Carrying a lower bound's operators from one geometry to the next: 4 electrons in 5 orbitals of BeSe at 3.15 Å

BeSe, with its nuclei 3.15 Å apart along z. We keep 4 electrons in 5 localized RHF/def2-SVP orbitals, and freeze the other 34. Filled in the mean field: 1 = σ(Be–Se), 2 = py(Se). Empty: 3 = pz(Be), 4 = py(Be), 5 = σ*(Be–Se).

Let a_p and b_p remove an up and a down electron from orbital p, and E_pq = a_p†a_q + b_p†b_q. Then H = Σ h_pq E_pq + ½ Σ (pq|rs) (E_pq E_rs − δ_qr E_ps) is defined by these rounded integrals, with h_pq = h_qp and (pq|rs) = (qp|rs) = (rs|pq). Any others are set to zero. That can drop small repulsion integrals, apart from their mean field, which we add to h. With that and the rounding, this H is only a model of the active space. Energies are in millihartree.
h11 = −1043, h22 = −1123, h33 = −858, h44 = −841, h55 = −1103, h13 = −84, h15 = 78, h24 = 10, h35 = 32
(11|11) = 325, (11|22) = 187, (11|33) = 333, (11|44) = 327, (11|55) = 219, (22|22) = 419, (22|33) = 165, (22|44) = 159, (22|55) = 360, (33|33) = 377, (33|44) = 331, (33|55) = 196, (44|44) = 364, (44|55) = 187, (55|55) = 394
(12|12) = 4, (13|13) = 68, (14|14) = 65, (15|15) = 41, (24|24) = 4, (25|25) = 22, (34|34) = 20, (35|35) = 6, (45|45) = 10
(11|13) = 18, (11|15) = 40, (11|24) = 11, (11|35) = 6, (22|13) = 33, (22|15) = −63, (22|24) = −25, (22|35) = 11, (33|13) = −7, (33|15) = 51, (33|24) = 12, (44|13) = 2, (44|15) = 56, (44|24) = 15, (44|35) = 4, (55|13) = 36, (55|15) = −63, (55|24) = −17, (55|35) = 12
(12|14) = 7, (12|25) = −8, (12|45) = 3, (13|15) = −9, (13|35) = 17, (14|23) = 2, (14|34) = −3, (14|45) = 24, (15|24) = 10, (23|34) = 2, (25|45) = −2

E₀ is the lowest energy of this finite-basis H for 4 electrons with total spin 0. ⟨H⟩ is linear in the moments γ_pq = ⟨E_pq⟩ and Γ(pq|rs) = ⟨E_pq E_rs⟩ − δ_qr γ_ps, the spin-free one- and two-electron reduced density matrices (RDMs). As H is real, we can take the state to be real, with γ_pq = γ_qp and Γ(pq|rs) = Γ(rs|pq) = Γ(qp|sr). Minimizing ⟨H⟩ over all values of the moments that meet a chosen set of necessary conditions is a semidefinite program, and gives a lower bound (the variational 2-RDM method, or bootstrap).

Our operators are the excitations E_pq, the triplet excitations M_pq = √6 b_p†a_q, the singlet pairs S_pq = b_q a_p + b_p a_q, the triplet pairs T_pq = √6 a_q a_p, the hole pairs S† and T†, and c_p = √2 a_p and c†. The square roots only clear fractions. Averaging a state over all directions of its spin leaves γ and Γ unchanged, so we always do so, for trial states too. Then γ and Γ determine the averages of our operators' products. Normal ordering gives
⟨E_pq†E_rs⟩ = δ_pr γ_qs + Γ(qp|rs)
⟨M_pq†M_rs⟩ = 3δ_pr γ_qs − Γ(qp|rs) − 2Γ(qs|rp)
⟨S_pq†S_rs⟩ = Γ(pr|qs) + Γ(ps|qr)
⟨T_pq†T_rs⟩ = Γ(pr|qs) − Γ(ps|qr)
For holes, add 2δ_pq w_rs + 2δ_rs w_pq − δ_ps w_rq − δ_rq w_ps to each Γ(pq|rs), where w = δ − γ.

The N-representability conditions that we impose are:
- Sum rules, two for the number of electrons and one for the total spin: Σ γ_pp = 4, Σ_r Γ(pq|rr) = 3γ_pq and Σ_r Γ(pr|rq) = 0.
- Box bounds: 0 ≤ γ_pp ≤ 2, 0 ≤ Γ(pp|qq) ≤ 4, and any other γ is within ±1 and Γ within ±2.
- ⟨A†A⟩ ≥ 0 for each single operator A above.
- The square O†O has ⟨O†O⟩ ≥ 0 for every real combination O of the operators in a chosen basis, so that their moment matrix ⟨A†B⟩ is positive semidefinite. It has a block for each type of operator, and the constant 1 counts as type E. Complete blocks give the P (S, T), Q (S†, T†) and G (E, M) conditions.

This H is small enough to diagonalize, so we do that first. To make a trial state, we take the main kets of the exact lowest state, and optimize and round their amplitudes. This trial state, which we don't normalize, gives an upper bound. In its kets, pq creates the singlet pair a_p†b_q† + a_q†b_p†, and pp creates a_p†b_p†.
ψ = 50|11 25⟩ − 28|11 23⟩ + 26|15 23⟩ + 13|12 55⟩ + 13|13 25⟩ + 9|12 33⟩ − 8|25 33⟩ − 8|25 44⟩ + 3|12 44⟩ + 2|23 44⟩
Its energy is U ≈ −2901.264. The orbitals hold 1.67, 1.00, 0.45, 0.03 and 0.85 electrons. By the gap we mean U minus the lower bound, and by a gain or loss a rise or fall of the lower bound. We also solve with complete blocks beforehand, and use that bound and E₀ to judge our progress and decide when to stop.

We start from 25 operators, and add 26 by a quick search that, after each solve, takes the candidate with the highest estimated gain per operator. That gives this basis:
Complete blocks: S†, T†
Block E: E11, E15, E22, E24, E33, E44, E51, E55
Block M: M33, M35
Block S: all but S12, S22, S23 and S25
Block T: T12, T14, T25, T34, T45
The bound is then −2956.5.

At each step we look for single operators or small groups that would rule out the current minimizer, and shortlist them, mainly by cheap estimates that use ψ. We try each candidate by solving again, and keep the one that raises the bound most per operator. Those that we show or work through are picked afterwards: the winner, and a sample that favours large gains and violations. Choices are made before rounding, and ties or very near ties are broken arbitrarily. Gains, losses and computed bounds follow from the rounded gaps, so a very small gain or loss shows as zero. Moments, matrix entries, weights and other diagnostics are each rounded from unrounded values, so they can disagree in the last digits, or show as zero when small. Numbers are computed in floating point unless they are called proved. Proved bounds are rounded outwards, and the windows between them come from the printed numbers, as do percentages. By the minimizer we mean the optimal moments, taken near their analytic centre if they aren't unique.

The dual solution is a certificate: it writes ⟨H⟩ as the bound plus nonnegative terms, such as weighted squares. A term's slack is its value in ψ, so the slacks add up to the gap and show where the bound, or ψ, falls short. In a tight certificate, an operator's square can therefore have a large weight only if the operator nearly annihilates ψ. A certificate's split into squares isn't unique, so squares that we quote in different places can come from different splits. In tables, O combines the new operators, and perhaps some already in the basis, so that its square has a negative average at the minimizer.

Step 1. The gap is 55.2. We try 26 candidates, and show 8.
Slack in each block or other part of the certificate, leaving out any that rounds to zero: single operators 1, E 18, M 8, S 3, S† 17, T 1, T† 7.
The off-diagonal moments that lower the minimizer's energy most, relative to ψ, are Γ(14|41) = −0.32 (0.00 in ψ; coefficient 65 in ⟨H⟩, counting every term with this moment), Γ(15|55) = 0.02 (−0.14 in ψ; coefficient −126 in ⟨H⟩), Γ(25|52) = −0.51 (0.31 in ψ; coefficient 22 in ⟨H⟩) and Γ(13|55) = −0.24 (0.00 in ψ; coefficient 72 in ⟨H⟩).
add | O | ⟨O†O⟩ | in ψ | gain
E13 | E13 − 0.5 E24 | −0.40 | 0.050 | 6.9
E42 | E22 − 0.9 E15 − 0.8 E42 − 0.7 E33 − 0.7 E44 − 0.6 E11 | −0.64 | 0.69 | 7.0
M22 | M33 + 0.9 M35 − 0.2 M22 | −0.060 | 0.69 | 0.4
M24 | M24 − 0.8 M33 − 0.6 M35 | −1.1 | 0.31 | 0.4
M31 | M33 + 0.8 M35 + 0.2 M31 | −0.13 | 0.40 | 1.4
S12 | S14 + 0.7 S12 + 0.6 S45 | −0.72 | 0.56 | 3.6
S23, S25 | S25 + 0.7 S23 | −0.93 | 0.50 | 12.5
T23 | T23 − 0.7 T45 + 0.6 T14 | −1.9 | 0.21 | 1.7
We keep E42, which moves an electron from py(Se) to py(Be).

Steps 2 to 9, showing only what we keep:
step | gap | add | O | ⟨O†O⟩ | in ψ | gain
2 | 48.2 | E13 | E13 − 0.5 E24 | −0.22 | 0.050 | 5.2
3 | 43.0 | E53 | E24 + E53 + 0.5 E55 | −1.1 | 0.19 | 9.3
4 | 33.7 | E35 | E33 + 0.9 E35 + 0.8 E24 + 0.8 E53 + 0.3 E11 | −0.28 | 0.40 | 3.0
5 | 30.7 | E31 | E13 + 0.2 E31 + 0.2 E35 + 0.1 E42 | −0.052 | 0.016 | 4.3
6 | 26.38 | S23, S25 | S25 + 0.9 S23 | −1.1 | 0.44 | 7.08
7 | 19.30 | S12 | S45 + 0.4 S12 + 0.4 S23 | −0.17 | 0.14 | 2.95
8 | 16.35 | S22 | S55 + 0.9 S22 + 0.9 S35 | −0.64 | 0.029 | 1.42
9 | 14.93 | T23 | T45 − 0.8 T14 + 0.7 T23 | −0.15 | 0.12 | 0.77

With 10 operators added, the gap is 14.16. We stop here, and accept this gap against the 7.14 that complete blocks would leave. We try removing each operator in turn, and drop 13 that add little. We keep these, with a gap of 15.05:
Complete blocks: S
Block E: E11, E13, E15, E22, E24, E31, E33, E35, E42, E44, E51, E53, E55
Block S†: all but S13†, S14†, S34† and S45†
Block T: all but T13, T15, T24 and T35
Block T†: T13†, T15†, T24†

The sum-of-squares certificate for the conditions that we chose, rounded to rational numbers and verified in exact arithmetic, proves E₀ ≥ −2916.32. These are some of its main squares:
weight | operator | slack
55 | S44 + 0.27 S11 + 0.21 S15 + 0.09 S33 + … | 0.8
51 | E33 − 0.87 E22 + 0.84 E15 + 0.82 E11 + … | 4.2
48 | S13 + 0.3 S15 + 0.24 S35 + 0.17 S55 + … | 0.9
15 | S23 + 0.68 S25 + 0.28 S12 + … | 1.3
To see why S44 and S11 go together, note that S44|25 44⟩ = S11|11 25⟩. These kets have amplitudes −8 and 50 in ψ, so they cancel in S44 + 0.16 S11. Its square averages to 0.013 in ψ, against 0.066 for S44 alone.
Note that E22|11 25⟩ = 0.5 E11|11 25⟩. So this ket of ψ is annihilated by E22 − 0.5 E11. Its square averages to 0.10 in ψ, against 1.0 for E22 alone.
Note that S13|11 23⟩ = S15|11 25⟩. These kets have amplitudes −28 and 50 in ψ, so they cancel in S13 + 0.56 S15. Its square averages to 0.046 in ψ, against 0.18 for S13 alone.

With the trial state, we have proved −2916.32 ≤ E₀ ≤ −2901.26, a window of 15.06. Our earlier diagonalization gave E₀ ≈ −2902.06, so the lower bound is off by 14.26 and the upper by 0.80.

The next geometry: one Be–Se σ and one π bond and one empty orbital of BeSe at 1.63 Å. The orbitals are now 1 = σ(Be–Se), 2 = π(Be–Se), 3 = sp(Be), 4 = π*(Be–Se), 5 = σ*(Be–Se). We number each geometry's orbitals to match the last as well as we can, by their names, integrals and mean-field density, and carry each operator over by those numbers. H now has these integrals:
h11 = −2078, h22 = −1458, h33 = −1024, h44 = −1072, h55 = −900, h13 = 104, h15 = 131, h24 = 79, h35 = −116
(11|11) = 549, (11|22) = 403, (11|33) = 284, (11|44) = 346, (11|55) = 401, (22|22) = 378, (22|33) = 238, (22|44) = 312, (22|55) = 330, (33|33) = 428, (33|44) = 316, (33|55) = 265, (44|44) = 336, (44|55) = 304, (55|55) = 333
(12|12) = 68, (13|13) = 13, (14|14) = 18, (15|15) = 57, (23|23) = 7, (24|24) = 66, (25|25) = 20, (34|34) = 36, (35|35) = 12, (45|45) = 27
(11|13) = −52, (11|15) = −52, (11|24) = −18, (11|35) = 16, (22|13) = −26, (22|15) = −40, (22|24) = −44, (22|35) = 14, (33|13) = 12, (33|15) = 26, (33|24) = 60, (33|35) = −30, (44|13) = −5, (44|15) = 5, (44|24) = 21, (44|35) = 2, (55|13) = −24, (55|15) = −28, (55|24) = −11, (55|35) = 10
(12|25) = −2, (12|34) = 15, (12|45) = 35, (13|15) = 14, (13|24) = 11, (13|35) = −3, (14|23) = 6, (14|25) = 16, (14|34) = 14, (14|45) = 9, (15|24) = 44, (15|35) = −7, (23|25) = 5, (23|34) = 14, (23|45) = 4, (24|35) = −8, (25|34) = 10, (25|45) = 5, (34|45) = 16

As before, we first diagonalize H, solve with complete blocks, and make a trial state:
ψ = 1000|11 22⟩ − 112|11 44⟩ + 33|11 24⟩ − 29|22 55⟩ − 19|11 55⟩ + 18|12 45⟩ − 17|15 24⟩ − 11|11 33⟩ − 11|22 35⟩ − 10|11 35⟩ + 10|12 34⟩ − 10|22 33⟩ − 9|22 44⟩ − 6|13 24⟩ + 6|15 44⟩ + 5|44 55⟩ + 4|13 22⟩ + 4|13 44⟩
Its energy is U ≈ −4684.388, and its correlation energy, counted from its first ket, is 15.4. The orbitals hold 1.99, 1.97, 0.00, 0.03 and 0.01 electrons.

With the same 48 operators, the bound is −4710.73 and the gap is 26.34. This is what removing some of them would lose, for the last H and for this one:
operator | loss before | loss now
E42 | 2.11 | 9.7
S15 | 26.4 | 1.52
S24 | 9.73 | 88.6
S25 | 9.04 | 0.06
S33 | 21.9 | 69.0
S15† | 3.28 | 0.23
S22† | 7.70 | 127.9

Step 1. The gap is 26.34. We try 22 candidates, and show 7.
Terms with most slack, taking at most one from each block: 12(2 + Γ(25|43)) has 24.
(a) The minimizer has Γ(23|45) = 2.00 (0.00 in ψ; coefficient 8 in ⟨H⟩) and Γ(25|43) = −2 (0.00 in ψ; coefficient 20 in ⟨H⟩). For A = T24† and B = T35†,
⟨A†A⟩ = 6 − 3γ22 − 3γ44 + Γ(22|44) − Γ(24|42) = 0.01
⟨A†B⟩ = Γ(23|45) − Γ(25|43) = 4.00, ⟨B†B⟩ = 6 − 3γ33 − 3γ55 + Γ(33|55) − Γ(35|53) = 5.96
So O = A − 0.5B has ⟨O†O⟩ = −2.5, against 1.5 in ψ.
Adding T35† would constrain Γ(25|43), whose box-bound term has slack 24.0. It gains 21.02.
(b) The minimizer has Γ(25|43) = −2 (0.00 in ψ; coefficient 20 in ⟨H⟩), γ44 = 0.03, γ55 = 0.01, Γ(25|52) = −0.01 and Γ(34|43) = 0.00. For O = E25 + E34,
⟨O†O⟩ = [γ55 + Γ(25|52)] + [γ44 + Γ(34|43)] + 2Γ(25|43) = 0.00 + 0.03 − 4.00 = −3.97, against 0.03 in ψ.
Adding E25 and E34 would constrain Γ(25|43), whose box-bound term has slack 24.0. They gain 23.96, though neither helps alone.
(c) The minimizer has Γ(23|45) = 2.00 (0.00 in ψ; coefficient 8 in ⟨H⟩), Γ(22|44) = 0.00, Γ(24|42) = 0.00, Γ(33|55) = 0.00 and Γ(35|53) = 0.00. For O = T24 − T35,
⟨O†O⟩ = [Γ(22|44) − Γ(24|42)] + [Γ(33|55) − Γ(35|53)] − 2[Γ(23|45) − Γ(25|43)] = 0.00 + 0.00 − 8.00 = −8.00, against less than 0.01 in ψ.
Adding T24 and T35 would constrain Γ(25|43), whose box-bound term has slack 24.0. They gain 24.00, though neither helps alone.
Gains from other candidates: E23 and E54 → 23.83; M23 and M54 → 23.58; M32 and M45 → 20.26; M43 and M52 → 14.49.
We keep T35†, which puts a triplet pair into sp(Be) and σ*(Be–Se).

Step 2. The gap is 5.32. We try 22 candidates, and show 7.
Terms with most slack: the square of T24† + 0.41 T15† + 0.19 T13† − 0.13 T35† with weight 23 has 2.5.
add | O | ⟨O†O⟩ | in ψ | gain
E23, E54 | E23 − E54 | −0.70 | 0.035 | 2.81
E25, E34 | E25 + E34 | −0.76 | 0.032 | 2.95
M12, M23 | M12 + M23 | −0.23 | 0.012 | 0.01
M23, M54 | M23 − 0.9 M54 | −0.63 | 0.068 | 2.57
M25, M34 | M25 + 0.9 M34 | −0.63 | 0.088 | 2.48
S13† | S13† − 0.7 S22† | −0.075 | 0.032 | 0.01
T24, T35 | T24 − T35 | −1.6 | <0.01 | 2.99
We keep T24 and T35. Since T24 takes an electron from the nearly empty π*(Be–Se), it nearly annihilates ψ, and its square averages to only 0.0030 there. The new certificate has T24 in the square of T24 − 0.08 T35, with weight 37, and its cross terms with T24 supply 6.1 of the coefficient 20 of Γ(25|43) in ⟨H⟩.

Step 3. The gap is 2.333. We try 22 candidates, and show 9.
Terms with most slack: the square of S25 + 0.19 S34 + 0.09 S23 + 0.09 S45 + … with weight 167 has 0.36; the square of M11 with weight 20 has 0.27; the square of S12† − 0.13 S25† − 0.09 S23† with weight 30 has 0.18.
(a) The minimizer has Γ(14|23) = −0.06 (−0.01 in ψ; coefficient 12 in ⟨H⟩). For A = S12†, B = S45† and C = S34†,
⟨A†A⟩ = 2 − γ11 − γ22 + Γ(11|22) + Γ(12|21) = 0.001
⟨A†B⟩ = Γ(14|25) + Γ(15|24) = −0.13, ⟨B†B⟩ = 2 − γ44 − γ55 + Γ(44|55) + Γ(45|54) = 1.97
⟨A†C⟩ = Γ(13|24) + Γ(14|23) = −0.09, ⟨B†C⟩ = −γ35 + Γ(34|45) + Γ(35|44) = 0.00, ⟨C†C⟩ = 2 − γ33 − γ44 + Γ(33|44) + Γ(34|43) = 1.97
So O = A + 0.06B + 0.05C has ⟨O†O⟩ = −0.012, against 0.0014 in ψ.
Adding S34† and S45† gains 0.533, and separately they gain 0.124 and 0.339.
(b) For A = S12† and B = S45†,
⟨A†A⟩ = 2 − γ11 − γ22 + Γ(11|22) + Γ(12|21) = 0.001
⟨A†B⟩ = Γ(14|25) + Γ(15|24) = −0.125, ⟨B†B⟩ = 2 − γ44 − γ55 + Γ(44|55) + Γ(45|54) = 1.97
So O = A + 0.06B has ⟨O†O⟩ = −0.0069, against 0.0016 in ψ.
Adding S45† gains 0.339.
(c) The minimizer has Γ(15|51) = 0.0026 (0.0009 in ψ; coefficient 57 in ⟨H⟩). For A = M11 and B = M55,
⟨A†A⟩ = 3γ11 − 3Γ(11|11) = 0
⟨A†B⟩ = −Γ(11|55) − 2Γ(15|51) = −0.0085, ⟨B†B⟩ = 3γ55 − 3Γ(55|55) = 0.010
So O = A + 0.6B has ⟨O†O⟩ = −0.0066, against 0.0093 in ψ.
Adding M11 and M55 gains 0.180.
Gains from other candidates: E12, E34 and E54 → 0.512; E12 and E54 → 0.316; M12, M14 and M23 → 0.000; M22 and M24 → 0.054; S13† → 0.002; T13 → 0.030.
We keep S45†, which puts a singlet pair into π*(Be–Se) and σ*(Be–Se). Note that S12†|12 45⟩ = −2 S45†|11 22⟩ and S12†|15 24⟩ = S45†|11 22⟩. In ψ, |12 45⟩, |15 24⟩ and |11 22⟩ have amplitudes 18, −17 and 1000, so they cancel in S12† + 0.053 S45†. Its square averages to 0.0015 in ψ, against 0.0070 for S12† alone. The new certificate has S45† in the square of S12† − 0.07 S23† + 0.06 S45† − 0.03 S25†, with weight 60, and its cross terms with S45† supply 6.7 of the coefficient 32 of Γ(14|25) in ⟨H⟩.

Step 4. The gap is 1.994. We try 22 candidates, and show 10.
(a) The minimizer has Γ(11|55) = 0.0025 (0.0055 in ψ) and Γ(15|51) = 0.0025 (0.0009 in ψ; coefficient 57 in ⟨H⟩). For A = T15 and B = T13,
⟨A†A⟩ = Γ(11|55) − Γ(15|51) = 0
⟨A†B⟩ = Γ(11|35) − Γ(13|51) = 0.0051, ⟨B†B⟩ = Γ(11|33) − Γ(13|31) = 0.007
So O = A − 0.5B has ⟨O†O⟩ = −0.0034, against 0.0023 in ψ.
Adding T13 and T15 gains 0.149, and separately they gain 0.010 and 0.002.
(b) The minimizer has Γ(12|45) = −0.0184 (−0.0152 in ψ; coefficient 70 in ⟨H⟩) and Γ(12|43) = −0.0106 (−0.0076 in ψ; coefficient 30 in ⟨H⟩). For A = E12, B = E54 and C = E34,
⟨A†A⟩ = γ22 + Γ(12|21) = 0.0078
⟨A†B⟩ = Γ(12|45) = −0.0184, ⟨B†B⟩ = γ44 + Γ(45|54) = 0.032
⟨A†C⟩ = Γ(12|43) = −0.011, ⟨B†C⟩ = Γ(34|45) = 0.002, ⟨C†C⟩ = γ44 + Γ(34|43) = 0.034
So O = A + 0.5B + 0.3C has ⟨O†O⟩ = −0.0055, against 0.0011 in ψ.
Adding E12, E34 and E54 gains 0.257, though none of them helps alone.
(c) The minimizer has Γ(14|23) = −0.07 (−0.01 in ψ; coefficient 12 in ⟨H⟩). For A = S12†, B = S45† and C = S34†,
⟨A†A⟩ = 2 − γ11 − γ22 + Γ(11|22) + Γ(12|21) = 0.0064
⟨A†B⟩ = Γ(14|25) + Γ(15|24) = −0.111, ⟨B†B⟩ = 2 − γ44 − γ55 + Γ(44|55) + Γ(45|54) = 1.97
⟨A†C⟩ = Γ(13|24) + Γ(14|23) = −0.094, ⟨B†C⟩ = −γ35 + Γ(34|45) + Γ(35|44) = 0.00, ⟨C†C⟩ = 2 − γ33 − γ44 + Γ(33|44) + Γ(34|43) = 1.97
So O = A + 0.06B + 0.05C has ⟨O†O⟩ = −0.0043, against 0.0014 in ψ.
Adding S34† gains 0.194.
Gains from other candidates: E21 and E45 → 0.101; M11 and M55 → 0.019; M12 and M23 → 0.000; M12, M23 and M54 → 0.000; M13, M31 and M42 → 0.048; S13† → 0.001; T15 → 0.002.
We keep S34†, which puts a singlet pair into sp(Be) and π*(Be–Se).

Step 5. The gap is 1.800. We try 13 candidates, and show 4.
Off the diagonal, the energy is lowered most by Γ(15|15) = −0.084 (−0.058 in ψ; coefficient 57 in ⟨H⟩), Γ(24|24) = −0.230 (−0.220 in ψ; coefficient 66 in ⟨H⟩), γ15 = −0.0069 (−0.0047 in ψ; coefficient 262 in ⟨H⟩) and Γ(11|13) = 0.010 (0.006 in ψ; coefficient −104 in ⟨H⟩).
Gains from some candidates: E12, E34 and E54 → 0.170; M13, M31 and M42 → 0.008; S13† → 0.005; S14† → 0.039.
A larger group can help where its members can't. So when progress is slow, we may also add many of a block's operators at once, and repeatedly drop those that the certificate needs least. Of the groups along the way that are small enough for one step (never over 14) and keep over 15% of the gain that the pruning starts with, we take the one that gains most per operator. Blocks that are hardly violated or lack fewer than four operators are left out. A dash means that the operators added gain too little to be worth pruning, or that pruning left no such group.
block | lowest eigenvalue if complete | missing operators | gain from all | group left by pruning | its gain | per operator
E | −0.0075 | 13 | 0.632 | 1, E12, E34, E54 | 0.170 | 0.043
M | −0.0053 | 25 | 0.180 | M11, M35, M42, M44, M55 | 0.029 | 0.0058
We keep E12, E34 and E54.

Steps 6 and 7, showing only what we keep:
step | gap | add | O | ⟨O†O⟩ | in ψ | gain
6 | 1.630 | E25 | E25 + 0.7 E12 + 0.4 E54 | −0.0016 | 0.0014 | 0.059
7 | 1.571 | E52 | E25 + 0.03 E52 | −0.00075 | 0.00055 | 0.046

With 10 operators added, the gap is 1.525. We stop here to keep the program small. We try removing each operator in turn, and drop S25, S15†, S23†, S25†, T24, T35 and T35†, which add little. The gap is then 1.589.

The sum-of-squares certificate for the conditions that we chose, rounded to rational numbers and verified in exact arithmetic, proves E₀ ≥ −4685.977. These are some of its main squares:
weight | operator | slack
270 | E15 + 0.3 E33 + 0.19 E24 − 0.13 E35 + … | 0.12
221 | S45 + 0.06 S12 + 0.06 S14 + 0.04 S23 + … | 0.03
100 | E24 + 0.3 E55 + 0.21 E33 − 0.18 E53 + … | 0.08
75 | S44 + 0.35 S24 + 0.12 S33 + 0.12 S13 + … | 0.03
The operator E33 − 0.5 E35 takes an electron from the combination of orbitals φ3 − 0.5φ5 (where φ_p is orbital p), which holds only 0.000 electrons. So its square averages to only 0.00031 in ψ, against 0.0021 for E33 alone.

With the trial state, we have proved −4685.977 ≤ E₀ ≤ −4684.388, a window of 1.589, or 10% of ψ's correlation energy. Our earlier diagonalization gave E₀ ≈ −4684.423, so the lower bound is off by 1.554 and the upper by 0.035.

Here is a summary, with the gap that each H has if we give it the final basis, or complete blocks:
distance in Å | gap at first | added | dropped | kept | gap then | with the final basis | with complete blocks
3.15 | 55.2 | 10 | 13 | 48 | 15.05 | 26.66 | 7.14
1.63 | 26.34 | 10 | 7 | 51 | 1.589 | 1.589 | 0.250